An electron and a repulsive charge in a spherical cavity with a Neumann wall: Temple and Lehmann bounds

In effective atomic units, H = −½∇² + 1/r acts in the 3D continuum region r < 10, with ∂ψ/∂r = 0 at r = 10. Enclose E, the lowest level with ℓ = 1. Levels are counted within that sector.

Bounds, including intermediate ones, are rounded outwards (lower ones down, upper ones up). Gaps and percentages come from the printed numbers.

If E < ρ ≤ E₂, the second level, then (H − E)(H − ρ) ≥ 0. That gives Temple's E ≥ ⟨H⟩ − variance/(ρ − ⟨H⟩) whenever ⟨H⟩ < ρ. Since 1/r ≥ 0.1, and the second level without it is at least 0.1764, E₂ ≥ 0.2764. Rounding down, take ρ = 0.27.

Put r = 10x and write the radial function as r f(x). On 0 < x < 1,
  Hf = [−x f″ − 4f′ + 20f]/(200x).
The measure is x⁴ dx, and f needs f′(1) = −f(1). The first three basis functions are
  f₁ = 2 − x,  Hf₁ = (11/50)/x − 1/10
  f₂ = 3x − 2x²,  Hf₂ = −(3/50)/x + 2/5 − (1/5)x
  f₃ = 4x² − 3x³,  Hf₃ = −1/5 + (67/100)x − (3/10)x²
i, j | ⟨fᵢ, fⱼ⟩ | ⟨fᵢ, Hfⱼ⟩ | ⟨Hfᵢ, Hfⱼ⟩
1, 1 | 29/105 | 16/375 | 107/15000
1, 2 | 1/4 | 391/10500 | 169/30000
2, 2 | 29/126 | 17/500 | 53/10500
1, 3 | 19/84 | 11/336 | 4829/1050000
2, 3 | 19/90 | 13/420 | 4733/1050000
3, 3 | 97/495 | 61/2100 | 1829/420000

Alone, f₁ has ⟨H⟩ = 112/725 ≈ 0.15448 and variance 0.001963. Subtracting 0.001963/0.1155 ≈ 0.01700 gives E ≥ 0.1374.
The 2×2 secular equation 70625ε² − 39130ε + 4233 = 0 has roots 0.14739 and 0.40668 (rounded up), so E ≤ 0.14739. Lehmann's vector, which maximizes the Temple bound, is near
  f = f₁ − 7f₂ = 2 − 22x + 14x²,
  Hf = (16/25)/x − 29/10 + (7/5)x,
with ⟨H⟩ = 37401/253700 ≈ 0.147422 and variance 6.963e-5. Subtracting 6.963e-5/0.1226 ≈ 0.000568 gives E ≥ 0.146854.
The 3×3 secular equation 5780000ε³ − 7322400ε² + 2568810ε − 237963 = 0 has roots 0.14728, 0.37590 and 0.74369 (rounded up), so E ≤ 0.14728. Lehmann's vector is near
  f = f₁ + 8f₂ + 7f₃ = 2 + 23x + 12x² − 21x³,
  Hf = −(13/50)/x + 17/10 + (309/100)x − (21/10)x²,
with ⟨H⟩ ≈ 0.1472913 and variance 1.130e-5. Subtracting 1.130e-5/0.1227 ≈ 0.0000921 gives E ≥ 0.1471992.

More polynomials close the gap, which is given relative to Δ = E₂ − E ≈ 0.227:
functions | Ritz upper | Temple with Ritz's vector | Lehmann lower | gap/Δ | seconds
1 | 0.155 | 0.137 | 0.137 | 0.079 | 0.002
2 | 0.14739 | 0.14666 | 0.14690 | 0.0022 | 0.004
3 | 0.147276 | 0.147194 | 0.147203 | 3.2e-4 | 0.003
4 | 0.1472667 | 0.1472567 | 0.1472586 | 3.6e-5 | 0.004
6 | 0.147266055 | 0.147266034 | 0.147266039 | 7.0e-8 | 0.006

The lower bound that each floor gives, with three functions (the last is min Hψ/ψ for a polynomial with one node):
floor | ρ | Lehmann
potential's minimum | 0.2764 | 0.1472071
local energy | 0.373 | 0.1472563
At ρ = 0.27, raising the lower bound from 0.147203 to 0.147266039 closes 86% of the 3-function gap.

Local-energy bounds on the same level as the outer wall moves:
outer wall's r | lower | upper
7 | 0.22540 | 0.22541
9 | 0.16672 | 0.16673
10 | 0.14726 | 0.14727
13 | 0.10865 | 0.10866